The hyperfine ground state of a metal ion with 9 nuclei

A spin 1, S₁, has H = Σ A S₁·I (model values, MHz) with 1 × ⁵⁹Co (I = 7/2, A = 50), 2 × ³¹P (I = 1/2, A = 1) and 6 × ¹H (I = 1/2, A = −6). Bound the lowest energy E₀.

Bounds are rounded outwards (lower ones down, upper ones up), term by term in the sums for δ. Errors come from the printed bounds.

E₀ is at least the sum of the minima of H's parts, and for spins a ≤ b a dot product lies between −a(b+1) and ab. Nucleus by nucleus, E₀ ≥ −50×1×(7/2 + 1) − 2×1×(1/2)×(1 + 1) − 6×6×1×(1/2) = −245.

Call the groups' total spins S₂ to S₄. A star of bonds has no sign problem, so by Perron–Frobenius the ground state has each at its largest size, K = 7/2 for S₂, 2×1/2 = 1 for S₃ and 6×1/2 = 3 for S₄. Lieb–Mattis gives its total spin, S = |7/2 + 1 − 3 − 1| = 1/2. The collinear state gives E₀ ≤ −1×(50×7/2 + 1×1 + 6×3) = −194, and group by group E₀ ≥ −50×1×(7/2 + 1) − 1×1×(1 + 1) − 6×1×3 = −245.

Slice the couplings into nested layers, each with one coupling to a sum of spins S(…):
  49 S₁·S₂ ≥ −49×1×(7/2 + 1) = −220.5
  S₁·S(2,3) ≥ −1×1×(9/2 + 1) = −5.5
  −6 S₁·S₄ ≥ −6×1×3 = −18
So E₀ ≥ −244.

The negative couplings give at least −18, and the positive ones can be treated better. Split S₁ into 2 spins 1/2, and minimize each alone. For spin 1/2 and A > 0 the ground state has every group up and the central spin down, mixed with single flip-flops. Its energy is −ΣAK/2 − δ, where the secular equation reads δ = Σ A²K/(2ΣAK + 2δ − A). Here 2ΣAK = 352 and A²K = 50²×7/2 = 8750, 1²×1 = 1. The right side falls with δ, so upper and lower bounds alternate, starting from half the largest A:
  δ ≤ 25 gives δ ≥ 8750/352 + 1/401 ≥ 24.85 + 0.002 = 24.852
  δ ≥ 24.852 gives δ ≤ 8750/351.704 + 1/400.704 ≤ 24.88 + 0.003 = 24.883
So E₀ ≥ −18 − 2×(352/4 + 24.883) = −243.766.

From above, couple spins of sizes a and b to c (a ⊗ b → c), step by step. In a coupled state Sᵢ acts as gᵢS(X) (projection theorem), with g = 1 at first. Joining X to Y adds the energy G times the product S(X)·S(Y), where G = Σ A gᵢgⱼ over the bonds between them:
  S₁ with S₂, 1 ⊗ 7/2 → 5/2: product (8.75 − 2 − 15.75)/2 = −4.5, G = 50, energy −225; g scales by (2 − 4.5)/8.75 = −2/7 and 9/7.
  S(1,2) with S₄, 5/2 ⊗ 3 → 1/2: product (0.75 − 8.75 − 12)/2 = −10, G = −6×(−2/7) = 12/7, energy −120/7; g scales by (8.75 − 10)/0.75 = −5/3 and 8/3.
  S(1,2,4) with S₃, 1/2 ⊗ 1 → 1/2: product (0.75 − 0.75 − 2)/2 = −1, G = 1×(10/21) = 10/21, energy −10/21.
So E₀ ≤ −225 − 120/7 − 10/21 = −5095/21, with S = 1/2.

Diagonalizing 58 states certifies −242.84 ≤ E₀ ≤ −242.83 MHz. Measured from the upper end, and relative to the 48.83 that it gains below the collinear state, the errors are 4.4% for nuclei, 4.4% for groups, 2.4% for layers, 1.9% for δ and 0.43% for the coupled state. At total Sᶻ = 1/2, ⟨Sᶻ⟩ ≈ −0.175 for S₁, 0.747 for S₂, 0.643 for S₃ and −0.715 for S₄.